Barta bounds for the 3dδ level of NHe⁸⁺ at R = 3

An electron in ℝ³ has H = −½Δ − 7/r_A − 2/r_B in atomic units, with A and B fixed 3 apart. With ξ = (r_A+r_B)/3 and η = (r_B−r_A)/3, 3dδ is ρ²e^(2iφ)f(ξ)g(η), in cylindrical ρ and φ, where f has no node and g has no node. We enclose its energy E without any integral.

Bounds are rounded outwards (lower ones down, upper ones up). Gaps come from the printed bounds.

The atomic ψ = ρ²e^(2iφ)exp(−(7/3)r_A) has Hψ/ψ = −49/18 − 2/r_B, which has no floor. With both cusps, ρ²e^(2iφ)exp(−(7/3)r_A − (2/3)r_B) has Hψ/ψ = −53/18 − (14/9)cos θ, where AB subtends θ at the electron, so −9/2 ≤ E ≤ −25/18.

For E = −(2/9)p², 2r_Ar_B(H−E) acts on fg as the sum of
X = −(ξ²−1)∂² − 6ξ∂ + p²(ξ²−1) − 27ξ and Y = −(1−η²)∂² + 6η∂ + p²(1−η²) − 15η.
X's lowest eigenvalue α and Y's lowest β grow with p and cancel at 3dδ, so α + β ≥ 0 at some p proves E ≥ −(2/9)p². By Barta's inequality they lie within the ranges of Xf/f and Yg/g for positive trial functions.

From below, take p = 3.92, t = (ξ−1)/(ξ+1) in [0,1), and f = (ξ+1)^(0.45) e^(−3.92ξ)h(t). Then Xf/f has the term (7.84×3.45 − 27)ξ ≥ 0.048, and the rest is −4.878 − 1.1025t − [t(1−t)²h″ + (3 − 16.78t − 1.9t²)h′]/h. Put h = exp(∫v dt) with v = 0.06. That makes the rest
−5.058 − 0.0993t + 0.1212t² − 0.0036t³,
whose turning and end values are −5.0580 at t = 0, −5.0786 at 0.42 and −5.0397 at 1. Adding the ξ term's 0.048, α ≥ −5.031.
Put g = exp(∫v dη) with v = 2.62 + 0.98η. Then Yg/g = 15.3664 − 15η − 15.3664η² − (1−η²)(7.8444 + 5.1352η + 0.9604η²) + 6η(2.62 + 0.98η)
= 7.522 − 4.4152η − 2.6024η² + 5.1352η³ + 0.9604η⁴,
whose turning and end values are 5.1600 at η = −1, 8.5680 at −0.41, 5.1329 at 0.66 and 6.6000 at 1. So β ≥ 5.132, α + β ≥ 0.101, and E ≥ −(2/9)(3.92)² ≥ −3.415. Here and below, coefficients are shown rounded, but each step and value uses the exact ones.

From above, take p = 3.875, and f = (ξ+1)^(0.483) e^(−3.875ξ)h(t). Then Xf/f has the term (7.75×3.483 − 27)ξ ≤ −0.00675, and the rest is −5.1923 − 1.1993t − [t(1−t)²h″ + (3 − 16.534t − 1.966t²)h′]/h. Put h = exp(∫v dt) with v = 0.065. That makes the rest
−5.3873 − 0.1288t + 0.1362t² − 0.0042t³,
whose turning and end values are −5.3873 at t = 0, −5.4182 at 0.48 and −5.3840 at 1. Adding the ξ term's −0.00675, α ≤ −5.390.
Put g = exp(∫v dη) with v = 3.144 + 0.25η. Then Yg/g = 15.0156 − 15η − 15.0156η² − (1−η²)(10.1347 + 1.572η + 0.0625η²) + 6η(3.144 + 0.25η)
= 4.8809 + 2.292η − 3.4434η² + 1.572η³ + 0.0625η⁴,
whose turning and end values are −2.3640 at η = −1, 5.3674 at 0.53, 5.3393 at 0.85 and 5.3640 at 1. So β ≤ 5.368, α + β ≤ −0.022, and E ≤ −(2/9)(3.875)² ≤ −3.336.

At p = 3.92, α's floor −5.031 becomes −5.94 without the coefficient 0.06. At p = 3.92, β's floor 5.132 becomes −9.12 without the coefficient 2.62 and −0.72 without the coefficient 0.98. Without (ξ+1)^(0.45), Xf/f would fall like −3.48ξ and give no bound.

Tuning p and the polynomials in the two exponents, of the listed degrees in t and η, gives these bounds on E. It starts from a fit to the finite-difference results below. The slack is how far the floors lie under α and β at the true p.
degrees | lower | upper | gap/(−E) | slack under α, β | time
0, 0 | −9.49 | −1.80 | 230% | 1, 20 | 3 ms
0, 1 | −4.51 | −3.29 | 36% | 1, 5 | 20 ms
1, 2 | −3.398 | −3.340 | 1.7% | 0.0009, 0.4 | 60 ms
1, 3 | −3.357 | −3.344 | 0.39% | 0.0009, 0.06 | 60 ms
2, 4 | −3.34860 | −3.34775 | 0.025% | 6×10⁻⁵, 0.005 | 60 ms
3, 6 | −3.3479444 | −3.3479358 | 0.00026% | <10⁻⁶, 3×10⁻⁵ | 0.1 s

Finite differences, uncertified, give E ≈ −3.34794 and α = −β ≈ −5.355. At degree 2, the best Yg/g touches its floor at −1.00 (weight 0.05) and 0.66 (weight 0.95), the weights being the Lagrange multipliers of the search for the highest floor. As a distribution these have ⟨η⟩ = 0.58 and ⟨η²⟩ = 0.46, against the true 0.62 and 0.43.